Weighted clusters for the spin-1/2 Heisenberg model on the stacked J₁–J₂ square lattice, J = (−0.5, 0.3, 1)

Spins 1/2 sit on the infinite stacked J₁–J₂ square lattice (identical layers directly above each other). Its 3D cell has one site (A), and A(1,0,0) is A shifted by (1,0,0) cells. Each cell's five bonds form three symmetry classes:
class 1, J₁ = −0.5: A–A(1,0,0), A–A(0,1,0) (in a layer, making sheets)
class 2, J₂ = 0.3: A–A(1,1,0), A–A(1,−1,0) (in a layer, making sheets)
class 3, J₃ = 1: A–A(0,0,1) (between layers, making chains)
H = Σ J Sᵢ·Sⱼ counts each bond once, with ħ = 1. Bound the ground-state energy per site, e.

Bounds are rounded outwards (lower ones down, upper ones up). Unless stated otherwise, gaps and percentages come from the printed numbers.

Let c₁, c₂, c₃ be the means of ⟨S·S⟩ over each class. Then e = −c₁ + 0.6 c₂ + c₃. Adding angular momenta shows −c₁ ≥ −1/4 on a bond, c₂ + 2c₃ ≥ −5/4 on a three-arm star (A, A(0,0,1), A(0,0,−1), A(1,1,0)) and 2c₂ + 2c₃ ≥ −3/2 on a four-arm star (A, A(0,0,1), A(0,0,−1), A(1,1,0), A(1,−1,0)). Multiplying by 1, 0.4 and 0.1 and summing gives e ≥ −0.9000.

Any state bounds e from above. These repeat a unit along the given cell vectors, perhaps with commuting or disjoint gates on top, so that interval arithmetic can evaluate them on the infinite lattice.
optimized unit | repeated by | e ≤
two unentangled spins | (1,0,0) (0,1,1) (0,1,−1) | −0.4 + 10⁻⁶
two spins with 10 commuting gates exp(−iθSᶻSᶻ), one a bond, in local axes | (1,0,0) (0,1,1) (0,1,−1) | −0.5194
one 14-site cluster | (2,2,0) (2,−1,−1) (1,0,2) | −0.4989
one 12-site cluster joined by one 4-site gate | (2,−1,−1) (1,2,0) (1,0,2) | −0.5071

For Anderson's cluster bound, spread one cell's total couplings, −1 for c₁, 0.6 for c₂ and 1 for c₃, over the matching terms in a cluster, to make an operator W. Averaged over its symmetry copies, ⟨W⟩ = e in the ground state, so e ≥ λ for its lowest eigenvalue λ. The weights can be tuned, and other terms added with weights that cancel over equivalent places, since neither changes that average. These are six of 50 clusters tried with tuned weights, each the best trade-off of bound and simplicity in its size range, except IV, picked as a weaker contrast:
I, a triangle with three of its 18 neighbours: A, A(1,0,0), A(0,−1,0), A(1,−1,0), A(0,0,1), A(0,0,−1)
II, a triangle with six of its 18 neighbours: A, A(1,0,0), A(0,−1,0), A(1,−1,0), A(−1,1,0), A(−1,0,0), A(0,1,0), A(0,0,1), A(0,0,−1)
III, A with its ten neighbours: A, A(0,0,1), A(0,0,−1), A(1,0,0), A(−1,0,0), A(0,1,0), A(0,−1,0), A(1,1,0), A(1,−1,0), A(−1,1,0), A(−1,−1,0)
IV, a class-3 bond with ten of its 18 neighbours: A, A(0,0,1), A(0,0,−1), A(0,0,2), A(1,0,0), A(−1,0,0), A(0,1,0), A(0,−1,0), A(1,0,1), A(−1,0,1), A(0,1,1), A(0,−1,1)
V, A with its ten neighbours and two further sites: A, A(0,0,1), A(0,0,−1), A(0,0,2), A(0,0,−2), A(1,0,0), A(−1,0,0), A(0,1,0), A(0,−1,0), A(1,1,0), A(1,−1,0), A(−1,1,0), A(−1,−1,0)
VI, A with its ten neighbours and four further sites: A, A(0,0,1), A(0,0,−1), A(0,0,2), A(0,0,−2), A(0,0,3), A(0,0,−3), A(1,0,0), A(−1,0,0), A(0,1,0), A(0,−1,0), A(1,1,0), A(1,−1,0), A(−1,1,0), A(−1,−1,0)

The table has certified lower bounds on e, with the number of free weights in brackets. The gap is from a row's best bound to the best trial state's energy, relative to that energy's magnitude, 0.5194.
cluster | sites | bonds by class | equal weights | tuned weights | added pair terms | added four-site terms | gap | seconds
I | 6 | 4+2+2 | −0.7795 | −0.6845 (2) | none free | none free | 32% | <0.1
II | 9 | 8+6+2 | −0.7377 | −0.6524 (3) | none free | −0.6497 (10) | 25% | 0.4
III | 11 | 12+8+2 | −0.7028 | −0.6362 (2) | −0.6355 (3) | −0.6332 (11) | 22% | 0.7
IV | 12 | 8+8+7 | −0.7695 | −0.7319 (2) | −0.7318 (3) | −0.7318 (10) | 41% | 1
V | 13 | 12+8+4 | −0.7245 | −0.6148 (3) | −0.6112 (5) | −0.6095 (13) | 17% | 2
VI | 15 | 12+8+6 | −0.6951 | −0.6061 (4) | −0.6013 (9) | not run | 16% | 6
On VI, tuned weights close 51% of the gap from −0.6951 and added pair terms 2.7%. The 11 sites of III beat the 12 of IV by 0.0986.

Number the sites of VI from 1 to 15. Each row's terms share its weight evenly.
for | terms | equal weight | mean in a ground state of that W | tuned weight
c₁ | 1–8, 1–9, 1–10, 1–11 | −1/3 | −0.003 | −0.63
c₁ | 8–12, 8–13, 9–14, 9–15, 10–12, 10–14, 11–13, 11–15 | −2/3 | 0.048 | −0.37
c₂ | 1–12, 1–13, 1–14, 1–15 | 0.3 | −0.261 | 0.51
c₂ | 8–10, 8–11, 9–10, 9–11 | 0.3 | −0.454 | 0.09
c₃ | 1–2, 1–3 | 1/3 | −0.381 | 0.72
c₃ | 2–4, 3–5 | 1/3 | −0.371 | 0.22
c₃ | 4–6, 5–7 | 1/3 | −0.597 | 0.06
Equal weights let c₃ be −0.597 on 4–6 but −0.371 on the equivalent 2–4. Tuning gives these two terms the weights 0.030 and 0.11, and both means become −0.423 in a mixture of the tuned W's lowest states. For total Sᶻ = 1/2, 3/2, 5/2, 7/2, 9/2, W's lowest levels are −0.6060, −0.6060, −0.6060, −0.5932, −0.5857, and no other sector goes below the least of them. With these rounded weights, interval Cholesky factorization proves W ≥ −0.6061, so e ≥ −0.6061.

That optimum still tells apart operators that the lattice makes equivalent. Added terms equalize the sets (a), (b) and (c) in turn, each the best of up to four tried, using four of the five further free weights.
set | added terms | mean just before its turn | weight
(a) | S·S on 1–6, 1–7 | −0.165 | 0.09
(a) | S·S on 2–5, 3–4 | −0.223 | −0.09
(b) | S·S on 8–9, 10–11 | 0.165 | −0.07
(b) | S·S on 12–13, 12–14, 13–15, 14–15 | 0.201 | 0.07
(c) | S·S on 1–4, 1–5 | 0.206 | −0.12
(c) | S·S on 2–3 | 0.206 | 0.01
(c) | S·S on 2–6, 3–7 | 0.215 | 0.11
The seven earlier weights are now −0.59, −0.41, 0.52, 0.08, 0.76, 0.17, 0.07. With this rounding, W ≥ −0.6014, so e ≥ −0.6014, a gain of 0.0047. With unrounded weights, the three steps bring 45%, 43% and 12% of the gain. The table's −0.6013 comes from a separate certificate, with all nine free weights tuned to seven decimals.

The best lower bound is the table's entry for VI with added pair terms, whose certificate isn't printed. So −0.6013 ≤ e ≤ −0.5194, which is 0.1194 to 0.2013 below the unentangled state's −0.4. Diagonalizing 16 sites with periods (2,−1,−1) (1,2,1) (0,2,−2) gives an uncertified −0.5252.
uncertified mean | optimum of cluster VI | best trial state | difference × coefficient in e
c₁ | 0.0689 | 0.0182 | 0.0507
c₂ | −0.1822 | −0.2112 | −0.0174
c₃ | −0.4230 | −0.3745 | 0.0485
The last column adds up to 0.0818, which differs from cluster VI's gap of 0.0819 owing to rounding.

Retuning cluster V, without added terms, at other values of J₂ gives these bounds, beside its uncertified means:
J₂ | e ≥ | c₁ | c₂ | c₃
−0.3 | −0.7494 | 0.23 | 0.22 | −0.38
−0.1 | −0.6631 | 0.22 | 0.20 | −0.40
0.1 | −0.5899 | 0.19 | 0.14 | −0.43
0.5 | −0.7057 | 0.04 | −0.26 | −0.41
0.7 | −0.8190 | 0.03 | −0.30 | −0.37
1.1 | −1.0753 | 0.02 | −0.34 | −0.32
Used as a trial state at another J₂, the original ground state has energy e + (2c₂)(J₂ − 0.3), which can't be below that row's bound. Since e ≤ −0.5194, J₂ = 1.1 gives c₂ ≥ (−1.0753 + 0.5194)/1.6 ≥ −0.348 and J₂ = 0.1 gives c₂ ≤ (−0.5899 + 0.5194)/(−0.4) ≤ 0.177.